Two electrons on a ring with two barriers

Two electrons (ħ = m = 1) move in the continuum on a ring of circumference 10, with −5 ≤ x ≤ 5, in the potential v(x) = 0.5χ[−3, −2] + 0.2χ[2, 3], where χ is 1 on its interval and 0 elsewhere. They have the softened Coulomb repulsion w(r) = 1/√(r² + 0.25) along the chord r = (10/π)|sin(πΔx/10)|. E is the lowest singlet without flux. What does a flux Φ of half a quantum do?

Bounds, including those on w and one-electron levels, are rounded outwards (lower ones down, upper ones up). Tabulated gaps come from the printed numbers.

The lowest one-electron levels are:
Φ | orbital | free wavenumber | energy to first order in v | certified at least
0 | 1 | 0 | 0 + 0.070 | 0.053
0 | 2, 3 | ±(1/5)π | 0.197 + 0.070 ± 0.065 | 0.201, 0.320
0 | 4, 5 | ±(2/5)π | 0.790 + 0.070 ± 0.053 | 0.805, 0.917
½ | 1, 2 | ±(1/10)π | 0.049 + 0.070 ± 0.030 | 0.084, 0.120
Dropping w gives E ≥ 2 × 0.053 = 0.106, and w ≥ w(10/π) ≥ 0.310 raises that to 0.416.

A preliminary trial state gives E ≤ 0.57. Bazley's inequality w ≥ P[P(w + c)⁻¹P]⁻¹P − c holds for any projection P and shift c > 0. If P keeps the orbital products with energy under the cutoff 0.57 + c, all others stay at or above 0.57, and a finite matrix gives the bound. For the orbitals (1,1) alone, ⟨w⟩ ≈ 0.662 would become 1/0.6379 − 1 ≈ 0.568 at c = 1. The cutoff 1.57 keeps twelve singlets and gives 0.564. The final trial state's main configurations in the first eight orbitals have these uncertified weights.
orbitals | energy | in that matrix's lowest state | in the final trial state
(1,1) | 2 × 0.053 = 0.106 | 0.7631 | 0.7606
(2,2) | 2 × 0.201 = 0.402 | 0.1865 | 0.1882
(3,3) | 2 × 0.320 = 0.640 | 0.0355 | 0.0360
(1,3) | 0.053 + 0.320 = 0.373 | 0.0145 | 0.0146
(1,5) | 0.053 + 0.917 = 0.970 | 0.0004 | 0.0004
all others | – | under 0.0005 | 0.0002

Rayleigh–Ritz gives upper bounds, and gaps are relative to w's effect, 0.458.
c | cutoff | states | lower | upper | gap | time
1 | 1.57 | 12 | 0.56405 | 0.56479 | 0.16% | 0.098 s
3 | 3.57 | 30 | 0.56424 | 0.56441 | 0.037% | 90 ms
10 | 10.57 | 92 | 0.5642831 | 0.5642919 | 0.0019% | 0.11 s
At the fixed cutoff 3.57, c = 0.15 gives 0.563864, c = 1.5 gives 0.564156, c = 3 gives 0.564245 and c = 3.3 gives only the omitted states' 3.57 − 3.3 = 0.27. Altogether 0.5642831 ≤ E ≤ 0.5642919. Even without w, the enclosures of the orbital energies would leave a gap of 3.0×10⁻⁶.

The same method encloses the other states.
state | bound without w | main orbitals and weight | lower | upper | minus E
lowest triplet at Φ = 0 | 0.254 | (1,2), 99% | 0.6191919 | 0.6191982 | [0.0549000, 0.0549151]
lowest singlet at Φ = ½ | 0.168 | (1,1), 50% | 0.6117627 | 0.6117690 | [0.0474708, 0.0474859]
lowest triplet at Φ = ½ | 0.204 | (1,2), 99% | 0.5743080 | 0.5743170 | [0.0100161, 0.0100339]
The flux raises the ground state by between 0.0100161 and 0.0100339. The ground state is a singlet at Φ = 0 and a triplet at Φ = ½.

Other repulsions give:
w | ground state at Φ = 0 | at Φ = ½ | shift
0.1/√(r² + 0.25) | singlet [0.16985, 0.16986] | singlet [0.23540, 0.23541] | [0.06554, 0.06556]
0.25/√(r² + 0.25) | singlet [0.25080, 0.25082] | triplet [0.29969, 0.29970] | [0.04887, 0.04890]
0.5/√(r² + 0.25) | singlet [0.36573, 0.36575] | triplet [0.39248, 0.39249] | [0.02673, 0.02676]
1.5/√(r² + 0.25) | singlet [0.74797, 0.74798] | triplet [0.75248, 0.75249] | [0.00450, 0.00452]